Intensity-dependent Rabi model with a Stark term and a Kerr term: bounds on ⟨a†a⟩

A doublet (σz = ±1, σ₊ = σ₋† = |↑⟩⟨↓|) couples to an untruncated oscillator a. In units of a's quantum,
H = a†a + 0.25σz + 0.5σz a†a + 0.1a†²a² + 0.25(a√(a†a) + √(a†a)a†)(σ₊ + σ₋).
Enclose ⟨a†a⟩ in the lowest of the states that H connects to |0,↑⟩ (no quanta).

Bounds are rounded outwards (lower ones down, upper ones up), and pivots are rounded down. Widths come from the printed numbers.

a√(a†a)σ₋ annihilates |0,↑⟩, and √(a†a)a†σ₋ and √(a†a)a†σ₊ alternately generate |0,↑⟩, |1,↓⟩, |2,↑⟩, |3,↓⟩, |4,↑⟩, …. In this chain d(n) = ⟨n|H|n⟩ and β(n) = ⟨n−1|H|n⟩², counting sites from 0.
|2j,↑⟩: d(2j) = 2j + 0.25 + 0.5(2j) + 0.1(2j)(2j−1) = 0.4j² + 2.8j + 0.25, β(2j) = 0.0625(2j)².
|2j+1,↓⟩: d(2j+1) = (2j+1) − 0.25 − 0.5(2j+1) + 0.1(2j+1)(2j) = 0.4j² + 1.2j + 0.25, β(2j+1) = 0.0625(2j+1)².
Thus d = 0.25, 0.25, 3.45, 1.85, 7.45, 4.25, 12.25, 7.45, … and β = 0, 0.0625, 0.25, 0.5625, 1, 1.5625, 2.25, 3.0625, ….

The lowest state is a trial state for H + εa†a, whose lowest level therefore obeys E(ε) ≤ E(0) + ε⟨a†a⟩. So E(0) is needed from above, and E(±ε) from below. The state ψ = (85, −100, 16, −7, 1) has Σψ² = 17531 and Σdψ² = 1806.25 + 2500 + 883.2 + 90.65 + 7.45 = 5287.55, and the links subtract 2(8500√0.0625 + 1600√0.25 + 112√0.5625 + 7√1) ≥ 6032, so ⟨H⟩ ≤ (5287.55 − 6032)/17531 ≤ −0.0424. Its own value of a†a, (10000 + 512 + 147 + 4)/17531 ≈ 0.608, is no bound.

For ε = 0.05, d(2j) = 0.4j² + 2.9j + 0.25 and d(2j+1) = 0.4j² + 1.3j + 0.3. For any weight q > 0, a link can lower the energy by at most qψ(n)² + (β/q)ψ(n−1)², by a completed square. So H ≥ diag R, with R(n) = d(n) − q(n) − β(n+1)/q(n+1) and q(0) = 0. The weights q(2j) = 1.25(2j) and q(2j+1) = 0.5(2j+1) give
R(2j) = 0.4j² + 2.9j + 0.25 − 1.25(2j) − 0.125(2j+1) = 0.4j² + 0.15j + 0.125,
R(2j+1) = 0.4j² + 1.3j + 0.3 − 0.5(2j+1) − 0.05(2j+2) = 0.4j² + 0.2j − 0.3.
Beyond site 4, R(n) ≥ R(5) = 1.7 ≥ x = −0.0138, so there the pivots of H − x, eliminated inwards by p(n) = d(n) − x − β(n+1)/p(n+1), are at least q(n). From q(5) = 2.5, rounding down:
p(4): 7.6638 − 1.5625/2.5 → 7.0388
p(3): 2.0138 − 1/7.0388 → 1.8717
p(2): 3.5638 − 0.5625/1.8717 → 3.2632
p(1): 0.3138 − 0.25/3.2632 → 0.2371
p(0): 0.2638 − 0.0625/0.2371 → 0.0001
All are positive, so E(0.05) ≥ −0.0138.

For ε = −0.05, d(2j) = 0.4j² + 2.7j + 0.25 and d(2j+1) = 0.4j² + 1.1j + 0.2. The same q gives R(2j) = 0.4j² − 0.05j + 0.125 and R(2j+1) = 0.4j² − 0.4. Beyond site 4, R(n) ≥ R(5) = 1.2 ≥ x = −0.0742, and from q(5) = 2.5:
p(4): 7.3242 − 1.5625/2.5 → 6.6992
p(3): 1.7742 − 1/6.6992 → 1.6249
p(2): 3.4242 − 0.5625/1.6249 → 3.078
p(1): 0.2742 − 0.25/3.078 → 0.1929
p(0): 0.3242 − 0.0625/0.1929 → 0.0001
So E(−0.05) ≥ −0.0742.

Hence ⟨a†a⟩ ≥ (−0.0138 + 0.0424)/0.05 = 0.572 and ⟨a†a⟩ ≤ (−0.0424 + 0.0742)/0.05 = 0.636. With more digits in the energies, and ⟨a†a⟩ ≈ 0.604 as the scale:
last site kept | ε | lower | upper | width/⟨a†a⟩
2 | ±0.1 | 0.49 | 1.12 | 1.0
2 | ±0.01 | 0.10 | 1.10 | 1.7
2 | ±0.001 | −4.30 | 5.50 | 16
4 | ±0.1 | 0.54 | 0.66 | 0.20
4 | ±0.01 | 0.595 | 0.614 | 0.031
4 | ±0.001 | 0.572 | 0.637 | 0.11
8 | ±0.1 | 0.54 | 0.66 | 0.20
8 | ±0.01 | 0.598 | 0.610 | 0.020
8 | ±0.001 | 0.6038 | 0.6050 | 0.0020

The curvature −E″(0) ≈ 1.1 adds about 1.1|ε| to the width at small ε, while errors in the energies are divided by |ε|. From the row with last site 8 and ε = ±0.001, 0.6038 ≤ ⟨a†a⟩ ≤ 0.6050.